Quantum bond vibrations in a C₁₃H₉⁺ skeleton with two five-membered rings and one eight-membered ring

In a Su–Schrieffer–Heeger model without Coulomb terms, 12 π electrons in all, each of spin ½, move on 13 carbon atoms, bonded along 1–2–3–4–5–1, 2–13–12–11–3, 4–6–7–8–9–10–11. The one-electron matrix h has −t on each of the 15 bonds, and each t is the coordinate of its own untruncated oscillator, with the potential (t − 1)²/κ and the quantum ω. In units of an unstrained bond's hopping, κ = 0.5 and ω = 0.1. Enclose the ground energy E, counted from the free oscillators' zero-point energy.

Bounds are rounded outwards (lower ones down, upper ones up), and both terms of a bond's energy are rounded so as to lower it. The tables' gaps come from the printed numbers.

At t = 1, det(x + h) = x(x − 1)(x + 1)(x² − 3)(x⁸ − 11x⁶ + 37x⁴ − 4x³ − 39x² + 12x + 2). The occupied Hückel levels are −2.475, −1.772, −1.732, −1.126, −1.000, −0.492, which before rounding give −17.195. A Lewis structure that doubles 2–3, 4–5, 6–7, 8–9, 10–11, 12–13, at t = 1.5, gives E ≤ −6·2.5 = −15.

At any geometry the electrons' energy is at least −tr|X| − μ, with X = h − μ, and tr|X| ≤ tr(A + XA⁻¹X)/2 for every matrix A > 0. That is quadratic in the t's, so H lies above a set of softened harmonic oscillators. For μ = 0 and a diagonal A, each atom adds −A/2. A bond gains −ct², with c the mean of 1/A on its two atoms, and its ground energy is −c/(1 − κc) + (ω/2)(√(1 − κc) − 1).
A = 2, as in McClelland's bound, gives E ≥ −13·1 − 15(0.6667 + 0.0067) = −23.101. Better, take A = 1.9 on the nine atoms with two bonds and 2.3 on the four atoms with three bonds:
six bonds of type 2–2: c = 10/19, 1 − κc = 14/19, energy −0.7143 − 0.0071
six bonds of type 2–3: c = 210/437, 1 − κc = 332/437, energy −0.6326 − 0.0065
three bonds of type 3–3: c = 10/23, 1 − κc = 18/23, energy −0.5556 − 0.0058
So E ≥ −(9·1.9 + 4·2.3)/2 − 6·0.7214 − 6·0.6391 − 3·0.5614 = −22.9972.

From above, relaxing the bonds to t = 1 + κp, with p the bond order, moves the levels to −3.14, −2.31, −2.25, −1.38, −1.35, −0.71, at an elastic cost of 2.549. From the unrounded levels, that determinant gives E ≤ −19.730, and mixing in states with one phonon and one electron–hole pair gives E ≤ −19.778 (20 ms). The unrounded levels' HOMO–LUMO gap goes from 0.492 to 0.706. The tables give upper minus lower bound relative to the upper bound's gain over Hückel, here 2.583. The choice A = |X|, with μ at the Fermi level, makes the inequality exact at one geometry. At the relaxed one its diagonal is 1.64, 1.94, 1.84, 1.95, 1.64, 1.66, 1.69, 1.69, 1.69, 1.66, 1.95, 1.64, 1.64. The first two rows are worked above, and each later bound is a separate certificate with a full matrix A.
A | E ≥ | gap
a number | −23.101 | 129%
by number of bonds | −22.9972 | 125%
|X| with every t ≈ 1.29 | −20.086 | 12%
|X| at the relaxed geometry | −19.959 | 7.0%
optimized (20 ms) | −19.947 | 6.5%

At the relaxed geometry the comparison potential touches the true one and is convex, so for classical nuclei that geometry is the global minimum (to 10⁻⁶ in energy). The optimized A leaves frequencies of 0.56, 0.60, 0.61, 0.62, 0.63, 0.66, 0.70, 0.74, 0.76, 0.77, 0.81, 0.82, 0.85, 0.86, 0.88 times ω. Against the determinant it loses 0.217, 4.5% of that in the potential's minimum and 95.5% in zero-point energy, while the phonon admixture gains 0.048. Uncertified:
bonds | Hückel p | relaxed t | mean t in the lower bound
1–2, 2–13 | 0.48 | 1.23 | 1.23
1–5, 12–13 | 0.73 | 1.38 | 1.37
2–3 | 0.62 | 1.33 | 1.30
3–4, 3–11 | 0.44 | 1.21 | 1.21
4–5, 11–12 | 0.52 | 1.25 | 1.25
4–6, 10–11 | 0.57 | 1.30 | 1.29
6–7, 9–10 | 0.63 | 1.31 | 1.31
7–8, 8–9 | 0.62 | 1.31 | 1.31

one change | range of relaxed t | E ≥, relaxed A | E ≥, optimized A | E ≤ | gap
ω = 0.03 | as above | −19.799 | −19.798 | −19.745 | 2.1%
ω = 0.3 | as above | −20.413 | −20.333 | −19.856 | 18%
ω = 0.5 | as above | −20.868 | −20.683 | −19.919 | 28%
ω = 1 | as above | −22.006 | −21.466 | −20.039 | 50%
κ = 0.1 | 1.04 to 1.07 | −17.750 | −17.749 | −17.711 | 7.4%
κ = 0.2 | 1.09 to 1.15 | −18.303 | −18.301 | −18.228 | 7.1%
κ = 0.3 | 1.13 to 1.22 | −18.855 | −18.851 | −18.745 | 6.8%
κ = 1.2 | 1.45 to 1.98 | unstable | −23.803 | −23.414 | 6.3%
κ = 1.5 | 1.54 to 2.26 | unstable | −25.501 | −24.990 | 6.6%